Three-index conditions on a few orbitals: triplet TiC at 2 Å, (8e, 10o)

The bond is stretched from 1.66 to 2 Å. H is the Coulomb Hamiltonian of 8 electrons in the 10 natural orbitals of a ³A₁ CASSCF/cc-pVDZ solution, with 10 inner orbitals (6 a₁, 2 b₁, 2 b₂) kept full. This finite model is defined by its integrals in double precision, and its lower bounds say nothing about the continuum.

Orbitals (C2v labels; main atomic weights; outer means beyond the valence shells):
1 (a₁): C 2sσ
2 (b₁), 3 (b₂): π; Ti 3d 53%, C 2p 46%
4 (a₁): σ; Ti 4s 66%, C 2p 22%
5 (a₁): nonbonding σ; C 2p 56%, Ti 3d 20%
6 (b₁), 7 (b₂): π*; C 2p 52%, Ti 3d 47%
8 (a₁): σ*; Ti 3d 67%, C 2p 20%
9 (a₁): outer σ
10 (a₂): outer C dδ

The determinant Φ with occupations |2221100000⟩ and unpaired spins up lies at −885.9696 hartree. E is H's lowest triplet eigenvalue, in millihartree (mEh) from there, and −E will be called the correlation energy. On which orbitals must T1 and T2′ be imposed to mend the DQG lower bound?

Energy bounds are rounded outwards (lower ones down, upper ones up). The gaps and percentages that follow come from the printed numbers.

⟨H⟩ is linear in the one- and two-electron density matrices (the moments), so its minimum under conditions that every state obeys is a lower bound, here certified in interval arithmetic. The minimizing moments are called the optimum. With annihilators a, occupations n = a†a and their total N, ⟨B†B⟩ ≥ 0 for any linear combination B of monomials aa (D), a†a† (Q) or a†a (G). For aaa (T1) or a†aa (T2), the three-electron terms cancel in ⟨B†B + BB†⟩ ≥ 0. T2′ is ⟨B†B + CC†⟩ ≥ 0, where C is of type a†aa and B adds single annihilators to it. The moments are averaged over the triplet (Ψ's below, too), and obey the sum rules ⟨S²⟩ = 2 and ⟨X(N − 8)⟩ = 0 for X = 1 or a†a.

Full CI (5,154 ³A₁ functions) gives a state Ψ with the leading weights |2221100000⟩ 0.696, |2201102000⟩ 0.054, |2021120000⟩ 0.054, |2111111000⟩ 0.051, |2001122000⟩ 0.015, |2122010000⟩ 0.013 and occupations 1.965, 1.725, 1.725, 1.014, 0.956, 0.276, 0.276, 0.047, 0.010, 0.005. Another triplet lies only about 28 mEh higher, so an optimum may resemble a mixture of states more than Ψ. Ψ proves E ≤ −240.34 and is numerically exact, so a lower bound's gap to that is its own slack. DQG gives E ≥ −295.6 in 0.7 s, a gap of 55.26 mEh, or 23% of the correlation energy.

Restricted to k orbitals, T1 and T2′ are matrices with one row for each operator, or k(2k² − k + 1) spin-adapted rows. The DQG optimum, with (uncertified) occupations 1.943, 1.591, 1.591, 1.222, 1.003, 0.246, 0.246, 0.123, 0.023, 0.010, violates them by over 10⁻⁵ on 20 of the 45 pairs, 103 of the 120 triples and 207 of the 210 quadruples of orbitals. An eigenvalue is the least value of a condition's mean square over B with coefficients of norm 1. Each line below adds the conditions on one of the most violated sets to DQG, or on all sets of a size at once, as separate matrices.
orbitals | rows | lowest eigenvalue | E ≥ | DQG gap closed
{2,6} | 14 | −0.023 | −295.5 | 0.2%
{3,7} | 14 | −0.023 | −295.5 | 0.2%
{2,6,7} | 48 | −0.031 | −295.0 | 1.1%
{3,6,7} | 48 | −0.031 | −295.0 | 1.1%
{2,4,6} | 48 | −0.029 | −295.3 | 0.5%
{2,4,5,6} | 116 | −0.046 | −294.2 | 2.5%
{3,4,5,7} | 116 | −0.046 | −294.2 | 2.5%
{2,3,6,7} | 116 | −0.035 | −293.3 | 4.2%
{2,4,6,8} | 116 | −0.032 | −295.2 | 0.7%
all pairs | 630 | – | −295.1 | 0.9%
all triples | 5760 | – | −292.2 | 6.2%

Now grow the best of those quadruples, 2, 3 [π] and 6, 7 [π*], by adding each time the orbital that exposes the lowest eigenvalue. The DQG optimum violates T1 on the set. For B = a₇↑a₃↓a₃↑ (braces are anticommutators), {B†, B} = n₃↑n₃↓n₇↑ + (1−n₃↑)(1−n₃↓)(1−n₇↑) = 1 − n₃↑ − n₃↓ − n₇↑ + n₃↑n₃↓ + n₃↑n₇↑ + n₃↓n₇↑ has the mean 0.004 in Ψ, but −0.023 in that optimum.
The DQG optimum violates T2′ on the set. For B = a†₆↓a₇↑a₃↓, {B†, B} = n₃↓(1−n₆↓)n₇↑ + (1−n₃↓)n₆↓(1−n₇↑) = n₆↓ − n₃↓n₆↓ + n₃↓n₇↑ − n₆↓n₇↑ has the mean 0.021 in Ψ, but −0.013 in that optimum. With 116 rows on {2,3,6,7} (0.7 s), E ≥ −293.3: 4.2% of the DQG gap is closed.

Adding orbital 1, 4, 5, 8, 9 or 10 would expose an eigenvalue of −0.0041, −0.034, −0.022, −0.0099, −0.0024 or −0.0044, so 4 [σ] is next. The previous optimum violates T1 on the enlarged set. Take B₁ = a₇↑a₄↑a₃↓ and B₂ = a₇↑a₄↓a₃↑.
rounded mean of | Ψ | optimum
{B₁†, B₁} = n₃↓n₄↑n₇↑ + (1−n₃↓)(1−n₄↑)(1−n₇↑) = 1 − n₃↓ − n₄↑ − n₇↑ + n₃↓n₄↑ + n₃↓n₇↑ + n₄↑n₇↑ | 0.033 | 0.035
{B₂†, B₂} = n₃↑n₄↓n₇↑ + (1−n₃↑)(1−n₄↓)(1−n₇↑) | 0.023 | 0.003
{B₁†, B₂} = [n₇↑ + (1−n₇↑)]a†₃↓a†₄↑a₄↓a₃↑ = a†₃↓a†₄↑a₄↓a₃↑ | 0.002 | 0.034
In the last column the cross term's size exceeds the Cauchy–Schwarz limit √(0.035×0.003) = 0.010. For B = B₁ − B₂, ⟨B†B + BB†⟩ = 0.035 + 0.003 − 2×0.034 = −0.030, against 0.052 in Ψ.
The previous optimum violates T2′ on the enlarged set. Take B₁ = a†₄↓a₆↓a₂↑, B₂ = a†₄↓a₆↑a₂↓ and B₃ = a†₄↑a₆↑a₂↑.
rounded mean of | Ψ | optimum
{B₁†, B₁} = n₂↑(1−n₄↓)n₆↓ + (1−n₂↑)n₄↓(1−n₆↓) = n₄↓ − n₂↑n₄↓ + n₂↑n₆↓ − n₄↓n₆↓ | 0.0345 | 0.0696
{B₂†, B₂} = n₂↓(1−n₄↓)n₆↑ + (1−n₂↓)n₄↓(1−n₆↑) | 0.0333 | 0.0544
{B₃†, B₃} = n₂↑(1−n₄↑)n₆↑ + (1−n₂↑)n₄↑(1−n₆↑) | 0.0232 | 0.0219
{B₁†, B₂} = [(1−n₄↓) + n₄↓]a†₂↑a†₆↓a₆↑a₂↓ = a†₂↑a†₆↓a₆↑a₂↓ | −0.0090 | −0.0135
{B₁†, B₃} = −[n₂↑ + (1−n₂↑)]a†₄↑a†₆↓a₆↑a₄↓ = −a†₄↑a†₆↓a₆↑a₄↓ | −0.0011 | −0.0190
{B₂†, B₃} = −[n₆↑ + (1−n₆↑)]a†₂↓a†₄↑a₄↓a₂↑ = −a†₂↓a†₄↑a₄↓a₂↑ | −0.0023 | −0.0341
For B = B₁ + B₂ + 2B₃, the last column gives ⟨B†B + BB†⟩ = 0.0696 + 0.0544 + 4×0.0219 − 2×0.0135 − 4×0.0190 − 4×0.0341 = −0.0278, against 0.1290 in Ψ. With 230 rows on {2,3,4,6,7} (0.8 s), E ≥ −292.8: 5.1% of the DQG gap is closed.

Adding orbital 1, 5, 8, 9 or 10 would expose an eigenvalue of −0.0097, −0.070, −0.018, −0.0071 or −0.0044, so 5 [nonbonding σ] is next. The previous optimum violates T1 on the enlarged set. Take B₁ = a₄↑a₂↓a₂↑, B₂ = a₆↑a₅↑a₂↓ and B₃ = a₆↑a₅↓a₂↑.
rounded mean of | Ψ | optimum
{B₁†, B₁} = n₂↑n₂↓n₄↑ + (1−n₂↑)(1−n₂↓)(1−n₄↑) = 1 − n₂↑ − n₂↓ − n₄↑ + n₂↑n₂↓ + n₂↑n₄↑ + n₂↓n₄↑ | 0.448 | 0.455
{B₂†, B₂} = n₂↓n₅↑n₆↑ + (1−n₂↓)(1−n₅↑)(1−n₆↑) | 0.033 | 0.039
{B₃†, B₃} = n₂↑n₅↓n₆↑ + (1−n₂↑)(1−n₅↓)(1−n₆↑) | 0.029 | 0.013
{B₁†, B₂} = −[n₂↓ + (1−n₂↓)]a†₂↑a†₄↑a₆↑a₅↑ = −a†₂↑a†₄↑a₆↑a₅↑ | −0.019 | −0.033
{B₁†, B₃} = [n₂↑ + (1−n₂↑)]a†₂↓a†₄↑a₆↑a₅↓ = a†₂↓a†₄↑a₆↑a₅↓ | 0.041 | 0.082
{B₂†, B₃} = [n₆↑ + (1−n₆↑)]a†₂↓a†₅↑a₅↓a₂↑ = a†₂↓a†₅↑a₅↓a₂↑ | −0.003 | 0.019
For B = B₁ + 2B₂ − 4B₃, the last column gives ⟨B†B + BB†⟩ = 0.455 + 4×0.039 + 16×0.013 − 4×0.033 − 8×0.082 − 16×0.019 = −0.273, against 0.688 in Ψ.
The previous optimum violates T2′ on the enlarged set. Take B₁ = a†₆↓a₅↑a₄↓, B₂ = a†₆↓a₅↓a₄↑, B₃ = a†₆↓a₄↓a₄↑ and B₄ = a†₆↓a₅↓a₅↑.
rounded mean of | Ψ | optimum
{B₁†, B₁} = n₄↓n₅↑(1−n₆↓) + (1−n₄↓)(1−n₅↑)n₆↓ = n₆↓ + n₄↓n₅↑ − n₄↓n₆↓ − n₅↑n₆↓ | 0.1624 | 0.2079
{B₂†, B₂} = n₄↑n₅↓(1−n₆↓) + (1−n₄↑)(1−n₅↓)n₆↓ | 0.1679 | 0.2035
{B₃†, B₃} = n₄↑n₄↓(1−n₆↓) + (1−n₄↑)(1−n₄↓)n₆↓ | 0.0294 | 0.1620
{B₄†, B₄} = n₅↑n₅↓(1−n₆↓) + (1−n₅↑)(1−n₅↓)n₆↓ | 0.0333 | 0.1061
{B₁†, B₂} = [(1−n₆↓) + n₆↓]a†₄↓a†₅↑a₅↓a₄↑ = a†₄↓a†₅↑a₅↓a₄↑ | 0.1443 | 0.0813
{B₁†, B₃} = −[n₄↓(1−n₆↓) − (1−n₄↓)n₆↓]a†₅↑a₄↑ = −(n₄↓ − n₆↓)a†₅↑a₄↑ | 0.0121 | 0.0919
{B₁†, B₄} = −[n₅↑(1−n₆↓) − (1−n₅↑)n₆↓]a†₄↓a₅↓ = −(n₅↑ − n₆↓)a†₄↓a₅↓ | −0.0042 | 0.0137
{B₂†, B₃} = [n₄↑(1−n₆↓) − (1−n₄↑)n₆↓]a†₅↓a₄↓ = (n₄↑ − n₆↓)a†₅↓a₄↓ | −0.0183 | −0.0950
{B₂†, B₄} = [n₅↓(1−n₆↓) − (1−n₅↓)n₆↓]a†₄↑a₅↑ = (n₅↓ − n₆↓)a†₄↑a₅↑ | 0.0105 | −0.0106
{B₃†, B₄} = [(1−n₆↓) + n₆↓]a†₄↑a†₄↓a₅↓a₅↑ = a†₄↑a†₄↓a₅↓a₅↑ | −0.0208 | −0.0453
For B = 2B₁ − 2B₂ − 3B₃ − 2B₄, the last column gives ⟨B†B + BB†⟩ = 4×0.2079 + 4×0.2035 + 9×0.1620 + 4×0.1061 − 8×0.0813 − 12×0.0919 − 8×0.0137 − 12×0.0950 − 8×0.0106 − 12×0.0453 = −0.1032, against 0.0678 in Ψ. With 402 rows on {2,3,4,5,6,7} (0.9 s), E ≥ −289.8: 10% of the DQG gap is closed.

Adding orbital 1, 8, 9 or 10 would expose an eigenvalue of −0.019, −0.036, −0.014 or −0.0048, so 8 [σ*] is next. With 644 rows on {2,3,4,5,6,7,8} (1.7 s), E ≥ −283.3: 22% of the DQG gap is closed.

Adding orbital 1, 9 or 10 would expose an eigenvalue of −0.035, −0.015 or −0.0097, so 1 [C 2sσ] is next. With 968 rows on {1,2,3,4,5,6,7,8} (2.6 s), E ≥ −273.2: 41% of the DQG gap is closed.

Adding orbital 9 or 10 would expose an eigenvalue of −0.024 or −0.015, so 9 [outer σ] is next. With 1,386 rows on {1,2,3,4,5,6,7,8,9} (6.2 s), E ≥ −261.8: 61% of the DQG gap is closed.

Orbital 10 [outer C dδ] comes last. With 1,910 rows on {1,2,3,4,5,6,7,8,9,10} (11 s), E ≥ −250.43: 82% of the DQG gap is closed, and 10.09 mEh (4.2% of the correlation energy) is left.

So 9 of the 10 orbitals, with 73% of the rows, bring 75% of what all 10 gain.